Is there a gap in a qutrit chain with the moves 01 ↔ 20 and 11 ↔ 12?

Each site of an infinite chain has the states |0⟩, |1⟩, |2⟩, and H = Σhᵢ, where hᵢ acts on 2 consecutive sites as P₁ + P₂ + P₃, with orthogonal projectors on
P₁: 3|01⟩ − 2|20⟩
P₂: |11⟩ − 2|12⟩
P₃: the span of |02⟩, |10⟩
Bound Δ, the infimum of the positive spectrum over all finite defects and domain walls between zero-energy states.

All bounds are rounded outwards (lower ones down, upper ones up). The percentage width comes from the printed bounds, as does the percentage after “at least”, which is rounded down.

The moves conserve the count N(1) + N(2). Up to period 3, the repeating patterns on which no term acts are 0 and 2.

Upper bounds. H maps a finite defect in such patterns only to other shapes and positions of it, and any positive level among these is at least Δ. A search of hundreds of defects for low levels gave these examples:
- …000 1 000… and …000 2 000… form a closed class, which stays in place. On it 13H = [[22,−6], [−6,17]]. Here the lowest level is 1.
- …222 11 000…, …222 12 000… and …222 101 000… form a closed class, which stays in place. On it 65H = [[78,−26,0], [−26,72,−30], [0,−30,175]]. Here the lowest level is at most 0.6886, a root of 65x³ − 325x² + 466x − 188.
- …222 111 000… belongs to a closed class of 13 shapes, which stays in place. Here the lowest level is at most 0.5753.
- …222 000… reaches more than 1000 shapes. Keeping 3, 10, 40, 200, 1000 of them, always adding the narrowest neighbour (widths up to 3, 4, 5, 7, 8), and minimizing ⟨H²⟩/⟨H⟩, which ignores zero modes, gives Δ ≤ 0.190, 0.183, 0.183, 0.183, 0.183.

On 3 sites, h₁+h₂ splits the strings on which it acts into connected classes:
001 020: [[9,−6], [−6,17]]/13, characteristic polynomial 13x² − 26x + 9, eigenvalues (13 − 2√13)/13, (13 + 2√13)/13
002 (and 4 more with this spectrum): 1
010 200: [[22,−6], [−6,4]]/13, characteristic polynomial 13x² − 26x + 4, eigenvalues (13 − 3√13)/13, (13 + 3√13)/13
011 012 201 202 220: [[58,−26,−30,0,0], [−26,97,0,−30,0], [−30,0,65,0,−30], [0,−30,0,85,0], [0,0,−30,0,20]]/65, characteristic polynomial (x − 1)(10985x⁴ − 43940x³ + 52585x² − 17290x + 144), eigenvalues 0.00855, 0.520, 1, 1.48, …
101 110 120: [[110,0,−30], [0,78,−26], [−30,−26,72]]/65, characteristic polynomial (x − 2)(65x² − 130x + 56), eigenvalues (65 − 3√65)/65, (65 + 3√65)/65, 2
102: 2
111 112 121 122: [[2,−2,−2,0], [−2,5,0,−2], [−2,0,4,0], [0,−2,0,4]]/5, characteristic polynomial x(x − 1)(5x² − 10x + 4), eigenvalues 0, (5 − √5)/5, 1, (5 + √5)/5
211 212: [[1,−2], [−2,4]]/5, eigenvalues 0, 1

A short certificate, checked exactly, is M = 0.51{h₁,h₂} + 0.45{h₂,h₃} + 0.04{h₃,h₄} + 0.8{h₁,h₃} + 0.2{h₂,h₄} + {h₁,h₄} + ΣᵢΣ_P aᵢ(P) Pᵢ ≥ 0, where h = ΣP:
projector | a₁, a₂, a₃, a₄ | 1 − Σa
P₁ | 0.34, 0.4, 0.17, 0.03 | 0.06
P₂ | 0.2, 0.35, 0.3, 0.09 | 0.06
P₃ | 0.02, 0.55, 0.31, 0.06 | 0.06
The anticommutators have total weight 1 at each distance up to 3, as in H², and farther terms commute and have products ≥ 0. So the translates of M add up to at most H² − 0.06H, and Δ ≥ 0.06.

Lower bounds. Let εₘ be the least nonzero level of m consecutive terms with open ends. Terms more than 1 apart commute, so their products are ≥ 0, and ‖h‖ ≤ 1. Squaring the block and adding its translates, as Knabe did, then gives Δ ≥ (mεₘ − 1)/(m − 1), which no length below makes positive. More flexibly, a semidefinite program makes Σᵢⱼhᵢhⱼ/(m − |i − j|) − γΣhᵢ/m + Y⊗1 − 1⊗Y ≥ 0 on the block, where Y acts on the excited states of m − 1 terms, within each class of strings that they connect. Over all translates Y cancels and only distant products are missing, so H² ≥ γH and Δ ≥ γ.
m | largest matrix | εₘ ≥ | in the class of | unknowns in Y | γ | seconds
2 | 5 | 0.00854 | 011 | 4 | fails (≈ −0.42) | 0.03
3 | 11 | 0.0117 | 0111 | 40 | 0.124 | 0.1
4 | 28 | 0.0128 | 01111 | 242 | 0.126 | 0.4
5 | 73 | 0.0132 | 011111 | 1577 | 0.127 | 3
6 | 193 | 0.0133 | 0111111 | – | not run | 0.3

What mattered at m = 5. Each version of that inequality is limited by a worst block state (uncertified), whose products at distance 0, 1, … add up to about the best γ, in units of its energy. With Y = 0 it has 1, 6, 18, 46, 29% of its energy on successive terms, whereas Y forces equal shares.
version | % of its energy in the leading parts of h | products by distance | γ
Y = 0 | P₁: 60, P₂: 28, P₃: 12 | 1.000, −1.298, 0.086, 0.006, 0.0004 | none
no products beyond distance 1 | P₁: 60, P₃: 40, the rest: <1 | 1.0000, −0.9668 | 0.0332
full | P₁: 78, P₃: 16, P₂: 6 | 1.000, −0.887, 0.013, 0.001, 0.0001 | 0.127

So 0.127 ≤ Δ ≤ 0.183, a width of 31% of the upper bound. The level ε₆ ≤ 0.0134, with 1, 2, 6, 18, 45, 28% of its energy on successive terms, lies at least 89% below Δ: the ends put it inside the bulk gap.